Building a superpotential for the Hellmann pseudopotential, one function at a time

In the continuum in three dimensions, H = −½∇² + V(r) in atomic units, with V(r) = −1/r + 2e^(−0.5r)/r. Bound the lowest level E with ℓ = 0 and with ℓ = 1 by factorizing H. Errors are relative to the binding energy.

Bounds are rounded outwards (lower ones down, upper ones up). Errors come from the printed numbers, unless stated otherwise.

For ℓ = 0 and any φ(r), let A = d/dr − 1/r + φ. On reduced radial functions H = ½A†A + L, where L = V + ½(φ′ + 2φ/r − φ²), so E ≥ inf L (Barta), as A†A ≥ 0. If the solution of Au = 0 has a finite norm and energy, it gives the upper bound ⟨L⟩. Maximizing inf L is a convex problem. Of 26 candidate terms, each step adds the one that does best and can be rounded and proved in interval arithmetic, with near ties going to the shorter formula. A few of the others, picked by rank, are compared with it, using unrounded and uncertified optima. The tables give each step's bounds, L at a few radii, and the time to round and prove the lower bound. Errors are measured from the middle of the node count's interval.

1. Alone, r e^(−0.0025r²) leaves an error of 13%. Using r e^(−0.05r) instead would make it 1.1 times as large, and using r/√(100 + r²) instead would make it 1.1 times as large. With φ = 0.049r e^(−0.0025r²), L = −1/r + 0.0735e^(−0.0025r²) − 0.0001225r²e^(−0.0025r²) − 0.0012005r²e^(−0.005r²) + 2e^(−0.5r)/r ≥ −0.132, tightest at r ≈ 3.9.
2. Adding r e^(−0.25r²) removes 45% of the error. That gain would be 96% as large with e^(−0.5r), 15% with r e^(−0.1r) and under 1% with 1/√r. With φ = 0.047r e^(−0.0025r²) − 0.26r e^(−0.25r²), L = −1/r + 0.0705e^(−0.0025r²) − 0.0001175r²e^(−0.0025r²) − 0.0011045r²e^(−0.005r²) + 2e^(−0.5r)/r − 0.39e^(−0.25r²) + 0.065r²e^(−0.25r²) + 0.01222r²e^(−0.2525r²) − 0.0338r²e^(−0.5r²) ≥ −0.1252, tightest at r ≈ 5.0.
3. Adding e^(−0.5r) removes 49% of the error. That gain would be 51% as large with r e^(−0.5r), 33% with a constant and 2.6% with 1/√r. With φ = 0.0461r e^(−0.0025r²) − 0.09r e^(−0.25r²) − 0.37e^(−0.5r), φ′ = 0.0002305(200 − r²)e^(−0.0025r²) + 0.045(r² − 2)e^(−0.25r²) + 0.185e^(−0.5r) and L ≥ −0.1211, tightest at r ≈ 2.0, 4.3 and 13.
4. Adding r/√(4 + r²) removes 96% of the error. That gain would be 98% as large with e^(−0.2r). With φ = 0.0285r e^(−0.0025r²) + 0.0084r e^(−0.25r²) − 0.828e^(−0.5r) + 0.1331r/√(4 + r²), φ′ = 0.0001425(200 − r²)e^(−0.0025r²) + 0.0042(2 − r²)e^(−0.25r²) + 0.414e^(−0.5r) + 0.5324/(4 + r²)^(3/2) and L ≥ −0.11695, tightest at r ≈ 3.0, 5.8 and 9.9.

A validated node count gives −0.11679650 < E < −0.11679649.
step | lower | error | upper | error | L(1) | L(3.6) | L(5.7) | L(8.6) | L(10) | time
1 | −0.132 | 13% | u ∉ L² | – | 0.285 | −0.131 | −0.124 | −0.121 | −0.124 | 20 ms
2 | −0.1252 | 7.2% | u ∉ L² | – | 0.0181 | −0.1095 | −0.1235 | −0.1182 | −0.1199 | 40 ms
3 | −0.1211 | 3.7% | u ∉ L² | – | −0.0049 | −0.1198 | −0.1174 | −0.1147 | −0.1170 | 70 ms
4 | −0.11695 | 0.13% | −0.1167887 | 0.0067% | −0.11263 | −0.11690 | −0.11694 | −0.11689 | −0.11694 | 0.1 s

Refitting without one term multiplies the final unrounded error by 53 (r e^(−0.0025r²)), 2.1 (r e^(−0.25r²)), 49 (e^(−0.5r)) and 29 (r/√(4 + r²)).

For ℓ = 1, L = V + ½(φ′ + 4φ/r − φ²).

1. Alone, r/√(25 + r²) leaves an error of 5.4%. Using r/(100 + r²) instead would make it about the same, and using r e^(−0.1r) instead would make it 1.2 times as large. With φ = 0.38r/√(25 + r²), L = −1/r + 0.95/√(25 + r²) + 2e^(−0.5r)/r − 0.0722r²/(25 + r²) − 0.19r²/(25 + r²)^(3/2) ≥ −0.0863, tightest at r ≈ 7.3. Here u = r² exp(−0.38√(25 + r²)).
2. Adding a constant removes 91% of the error. That gain would be 90% as large with r/√(4 + r²). With φ = 0.57r/√(25 + r²) − 0.1778, L = −1.3556/r − 0.01580642 + 1.425/√(25 + r²) + 0.101346r/√(25 + r²) + 2e^(−0.5r)/r − 0.16245r²/(25 + r²) − 0.285r²/(25 + r²)^(3/2) ≥ −0.0823, tightest at r ≈ 5.0 and 12. Here u = r² exp(0.1778r − 0.57√(25 + r²)).
3. Adding r/√(4 + r²) removes 72% of the error. That gain would be 56% as large with r e^(−0.25r²). With φ = 0.51r/√(25 + r²) − 0.4 + 0.279r/√(4 + r²), φ′ = 12.75/(25 + r²)^(3/2) + 1.116/(4 + r²)^(3/2) and L ≥ −0.08201, tightest at r ≈ 8.7.

A validated node count gives −0.081898341 < E < −0.081898340.
step | lower | error | upper | error | L(2) | L(5.1) | L(7.8) | L(11) | L(20) | time
1 | −0.0863 | 5.4% | −0.08103 | 1.1% | 0.0295 | −0.0828 | −0.0862 | −0.0844 | −0.0805 | 20 ms
2 | −0.0823 | 0.49% | −0.081872 | 0.032% | −0.05318 | −0.08228 | −0.08223 | −0.08229 | −0.08204 | 40 ms
3 | −0.08201 | 0.14% | −0.08189805 | 0.00035% | −0.08004 | −0.08182 | −0.08199 | −0.08194 | −0.08130 | 80 ms

At step 3 the dual optimum (uncertified), the lowest-energy distribution that these terms can't rule out, puts probabilities 0.14 and 0.86 at r ≈ 3.40 and 8.47. Its ⟨r⟩ ≈ 7.76 and ⟨V⟩ ≈ −0.125 compare with the true 8.19 and −0.124.

These factorizations alone put the excitation energy between 0.03477 and 0.03506.